A wire network of four cells at flux 1/12 per square

· 1 2 ·
3 1 4 1
1 1 1 1
1 1 · ·

Equal digits mark the unit squares of one cell, and thin wires follow the cells' outlines. With f = 1/12 flux quanta per square, bound the lowest eigenvalue λ of (−i d/ds − a)², where a is the vector potential along a wire and junctions are Kirchhoff. In a superconductor, λ sets the Little–Parks shift of Tc.

Bounds are rounded outwards (lower ones down, upper ones up). Percentages come from the printed bounds.

From the picture's lower left corner, the junctions are at A(2, 4), B(1, 3), C(2, 3), D(3, 3), E(0, 2). A ring of length P whose flux is δ from an integer costs at least (2πδ/P)². Share out each wire's kinetic energy among rings:

cells enclosed | wires | P | flux | level | share | share×level ≥
1 | AB AC BE CD′ DE | 18 | 3/4 | π²/1296 | 7/10 | 0.00533
2 | AC AD CD | 4 | 1/12 | π²/576 | 3/10 | 0.00514
3 | BE BE′ | 4 | 1/12 | π²/576 | 3/10 | 0.00514

No wire's shares may exceed 1 in all, and each wire collects share×level from every ring through it. The phase θ is for later.

wire | cells beside it | ℓ | θ = 2πf∫x dy | share used | cost per probability
AB | 1 | 2 | −π/6 | 7/10 | 0.00533
AC | 1, 2 | 1 | −π/3 | 1 | 0.00533 + 0.00514 = 0.01047
AD | 2 | 2 | −π/2 | 3/10 | 0.00514
BE | 1, 3 | 2 | −π/6 | 1 | 0.00533 + 0.00514 = 0.01047
BE′ | 3 | 2 | 0 | 3/10 | 0.00514
CD | 2, 4 | 1 | 0 | 3/10 | 0.00514
CD′ | 1, 4 | 3 | π/6 | 7/10 | 0.00533
DE | 1 | 10 | −5π/3 | 7/10 | 0.00533

The cheapest wire bounds the whole, so λ ≥ 0.00514, set by AD, BE′ and CD. From above, London's trial state has constant modulus. If its phase winds (1, 0, 0, 0) times around the cells, its loop currents 2πj obey Kirchhoff's equations, with lengths as resistances and winding − flux as the source:

18j₁ − j₂ − 2j₃ − 3j₄ = 1 − 3/4
−j₁ + 4j₂ − j₄ = −1/12
−2j₁ + 4j₃ = −1/12
−3j₁ − j₂ + 4j₄ = −1/12

Thus j ≈ (0.00698, −0.02452, −0.01734, −0.02173), and Σj×(right side) ≈ 0.007044. Times 4π², over the total length 23, this gives λ ≤ 0.01210. The windings (0, 0, 0, 0) give the next-lowest value, 0.1114.

Solving on each wire gives an exact count. The levels below k² number Σ⌊kℓ/π⌋ plus the negative pivots of the Hermitian matrix with diagonal Σ cot kℓ and off-diagonals −Σexp(iθ)/sin kℓ.

Here every kℓ is below π, so only the pivots count.

k | pivots, A to E | count
0.107 | 18.5, 12.6, 16.4, 3.60, 0.0024 | 0
0.1071 | 18.5, 12.6, 16.4, 3.59, −0.0020 | 1

The count gives 0.011449 ≤ λ ≤ 0.011471. The rings reach 45% of that upper bound, and London's exceeds it by 5.5%.

The three methods at this and other fields:

flux f | rings' bound, best shares | λ | London's bound | windings
1/16 | 0.0126 | 0.0189 to 0.0190 | 0.0190 | (1, 0, 0, 0)
1/12 | 0.00546 | 0.011449 to 0.011471 | 0.0121 | (1, 0, 0, 0)
1/8 | 0.0262 | 0.0374 to 0.0375 | 0.0401 | (1, 0, 0, 0)
3/16 | 0.0116 | 0.0393 to 0.0394 | 0.0555 | (2, 0, 0, 0)
1/4 | 0.0336 | 0.0579 to 0.0580 | 0.109 | (3, 0, 0, 0)
3/8 | 0.0364 | 0.0685 to 0.0686 | 0.222 | (4, 0, 0, 0)
1/2 | 0.0385 | 0.0714 to 0.0715 | 0.280 | (4, 0, 1, 1)